Ground-state bootstrap of a soft mode with three components

On the whole of ℝ³, with ħ = 1, H = ½(p_x² + p_y² + p_z²) + V and
  V = (x² + y² + z²) + (x² + y² + z²)² + 3(x²y² + x²z² + y²z²) + 0.1(x² + y² + z²)³ − 0.5(x + y + z) + x.
Bound the ground energy E₀ on both sides.

Bounds, including derived ones, are rounded outwards (lower ones down, upper ones up). Widths and growth factors come from the printed numbers, and keep two significant digits.

Expanded, V = 0.1x⁶ + 0.3x⁴y² + 0.3x⁴z² + 0.3x²y⁴ + 0.6x²y²z² + 0.3x²z⁴ + 0.1y⁶ + 0.3y⁴z² + 0.3y²z⁴ + 0.1z⁶ + x⁴ + 5x²y² + 5x²z² + y⁴ + 5y²z² + z⁴ + x² + y² + z² + 0.5x − 0.5y − 0.5z. The ground state is invariant under (y, z) → (z, y) and (x, y) → (−y, −x). The partial derivatives of V are
  V_x = 0.6x⁵ + 1.2x³y² + 1.2x³z² + 0.6xy⁴ + 1.2xy²z² + 0.6xz⁴ + 4x³ + 10xy² + 10xz² + 2x + 0.5
  V_y = 0.6x⁴y + 1.2x²y³ + 1.2x²yz² + 0.6y⁵ + 1.2y³z² + 0.6yz⁴ + 10x²y + 4y³ + 10yz² + 2y − 0.5
  V_z = 0.6x⁴z + 1.2x²y²z + 1.2x²z³ + 0.6y⁴z + 1.2y²z³ + 0.6z⁵ + 10x²z + 10y²z + 4z³ + 2z − 0.5
Stationarity, ⟨[H, O]⟩ = 0, gives
  O = xp_x: ⟨p_x²⟩ = 0.6⟨x⁶⟩ + 1.2⟨x⁴y²⟩ + 1.2⟨x⁴z²⟩ + 0.6⟨x²y⁴⟩ + 1.2⟨x²y²z²⟩ + 0.6⟨x²z⁴⟩ + 4⟨x⁴⟩ + 10⟨x²y²⟩ + 10⟨x²z²⟩ + 2⟨x²⟩ + 0.5⟨x⟩
  O = p_x: 0.6⟨x⁵⟩ + 1.2⟨x³y²⟩ + 1.2⟨x³z²⟩ + 0.6⟨xy⁴⟩ + 1.2⟨xy²z²⟩ + 0.6⟨xz⁴⟩ + 4⟨x³⟩ + 10⟨xy²⟩ + 10⟨xz²⟩ + 2⟨x⟩ + 0.5 = 0
So E₀ = ⟨ε⟩, with ε = 0.4x⁶ + 1.2x⁴y² + 1.2x⁴z² + 1.2x²y⁴ + 2.4x²y²z² + 1.2x²z⁴ + 0.4y⁶ + 1.2y⁴z² + 1.2y²z⁴ + 0.4z⁶ + 3x⁴ + 15x²y² + 15x²z² + 3y⁴ + 15y²z² + 3z⁴ + 2x² + 2y² + 2z² + 0.75x − 0.75y − 0.75z.

Every state has ⟨O†O⟩ ≥ 0, and the ground state also has ⟨O†[H, O]⟩ ≥ 0, as O cannot lower its energy. For O = ∂_x + W, with a polynomial W, these are ⟨P⟩ ≥ 0 and ⟨N⟩ ≥ 0, where
  P = xV_x + W² − W_x, N = ½V_xx − 2WV_x + 0.5|∇W|², and likewise in the other variables.

From above:
  O = ∂_x + 3.5x: N₁ = −4.2x⁶ − 8.4x⁴y² − 8.4x⁴z² − 4.2x²y⁴ − 8.4x²y²z² − 4.2x²z⁴ − 26.5x⁴ − 68.2x²y² − 68.2x²z² + 0.3y⁴ + 0.6y²z² + 0.3z⁴ − 8x² + 5y² + 5z² − 3.5x + 7.125
  O = ∂_y + 3.5y: N₂ = −4.2x⁴y² − 8.4x²y⁴ − 8.4x²y²z² − 4.2y⁶ − 8.4y⁴z² − 4.2y²z⁴ + 0.3x⁴ − 68.2x²y² + 0.6x²z² − 26.5y⁴ − 68.2y²z² + 0.3z⁴ + 5x² − 8y² + 5z² + 3.5y + 7.125
  O = ∂_z + 3.5z: N₃ = −4.2x⁴z² − 8.4x²y²z² − 8.4x²z⁴ − 4.2y⁴z² − 8.4y²z⁴ − 4.2z⁶ + 0.3x⁴ + 0.6x²y² − 68.2x²z² + 0.3y⁴ − 68.2y²z² − 26.5z⁴ + 5x² + 5y² − 8z² + 3.5z + 7.125
  −ε − 0.15N₁ − 0.15N₂ − 0.15N₃ + 0.04V_x − 0.04V_y − 0.04V_z = 0.23x⁶ + 0.69x⁴y² + 0.69x⁴z² + 0.69x²y⁴ + 1.38x²y²z² + 0.69x²z⁴ + 0.23y⁶ + 0.69y⁴z² + 0.69y²z⁴ + 0.23z⁶ + 0.024x⁵ − 0.024x⁴y − 0.024x⁴z + 0.048x³y² + 0.048x³z² − 0.048x²y³ − 0.048x²y²z − 0.048x²yz² − 0.048x²z³ + 0.024xy⁴ + 0.048xy²z² + 0.024xz⁴ − 0.024y⁵ − 0.024y⁴z − 0.048y³z² − 0.048y²z³ − 0.024yz⁴ − 0.024z⁵ + 0.885x⁴ + 5.37x²y² + 5.37x²z² + 0.885y⁴ + 5.37y²z² + 0.885z⁴ + 0.16x³ − 0.4x²y − 0.4x²z + 0.4xy² + 0.4xz² − 0.16y³ − 0.4y²z − 0.4yz² − 0.16z³ − 2.3x² − 2.3y² − 2.3z² − 0.145x + 0.145y + 0.145z − 3.14625
This is −4.42 plus a sum of squares, whose exact Gram matrix has size 15.
Hence E₀ ≤ 4.42.

Give weight 1 to x, y and z and weight 3 to each momentum. Both conditions, for all O up to a total weight, and stationarity, for products of two such O, form a semidefinite program in the moments. Its least and greatest ⟨H⟩ bound E₀, and its duals are checked exactly. The width between the bounds is relative to the zero-point energy, E₀ − min V ≈ 3.53.

constraints | free moments | lower | upper | width | seconds
⟨V⟩ with position moments only | 22 | −0.1539 | none | — | 0.02
weight 3, without ⟨O†[H, O]⟩ ≥ 0 | 21 | 3.19 | none | — | 0.03
weight 3 (23 operators) | 28 | 3.19 | 4.11 | 0.26 | 0.07
weight 4 (47 operators) | 62 | 3.3766 | 3.401 | 0.0069 | 0.6
weight 5 (86 operators) | 114 | 3.379311 | 3.37968 | 1.0×10⁻⁴ | 4
weight 6 (150 operators) | 183 | 3.37938387 | 3.3793917 | 2.2×10⁻⁶ | 32

Trial states give E₀ ≤ 3.405 (Hartree product) and E₀ ≤ 3.37938428 (24 oscillator states a variable). The bootstrap's upper bound passes the first at weight 4.

With constraints left out at weight 4, each bound's distance from the opposite end of the best interval, [3.37938387, 3.37938428], grows by the factor in brackets:

restriction | lower | upper
momenta appear in no product | 3.3694 (×3.6) | 3.90 (×24)
no O above weight 3 mixes variables | 3.354 (×9.1) | 3.65 (×13)
no O above weight 3 mixes three variables | 3.3762 (×1.1) | 3.409 (×1.4)
⟨O†O⟩ only without momenta | 1.46 (×690) | 4.16 (×36)
⟨O†[H, O]⟩ ≥ 0 only to weight 3, stationarity kept | 3.3763 (×1.1) | 3.401 (×1.0)

The same constraints bound other means. The further columns are uncertified.

mean of | certified at weight 4 | a loose optimum at weight 3, without ⟨O†[H, O]⟩ ≥ 0 | Hartree product state
x | [−0.0654, −0.0626] | −0.058 | −0.061
x² | [0.1789, 0.1825] | 0.20 | 0.18
xy | [−0.0047, −0.0024] | −0.0024 | −0.0038
x⁴ | [0.0941, 0.1004] | 0.099 | 0.091
p_x² | [1.422, 1.434] | 1.35 | 1.44

O = y − z + 0.02xy − 0.02xz − 0.01y² + 0.01z² − 0.14x²y + 0.14x²z has zero mean, ⟨O[H, O]⟩ ≤ 0.9497 and ⟨O²⟩ ≥ 0.3317, so E₁ − E₀ ≤ 2.864 (diagonalization gives 2.790). The variance of x is at least 0.174, so the dipole sum rule makes its polarizability at least 4 × 0.174² ≥ 0.121. The harmonic approximation min V + ½Σω, with min V ≈ −0.154 and ω ≈ 1.55, 1.55, 2.09, gives 2.441, which is provably too low.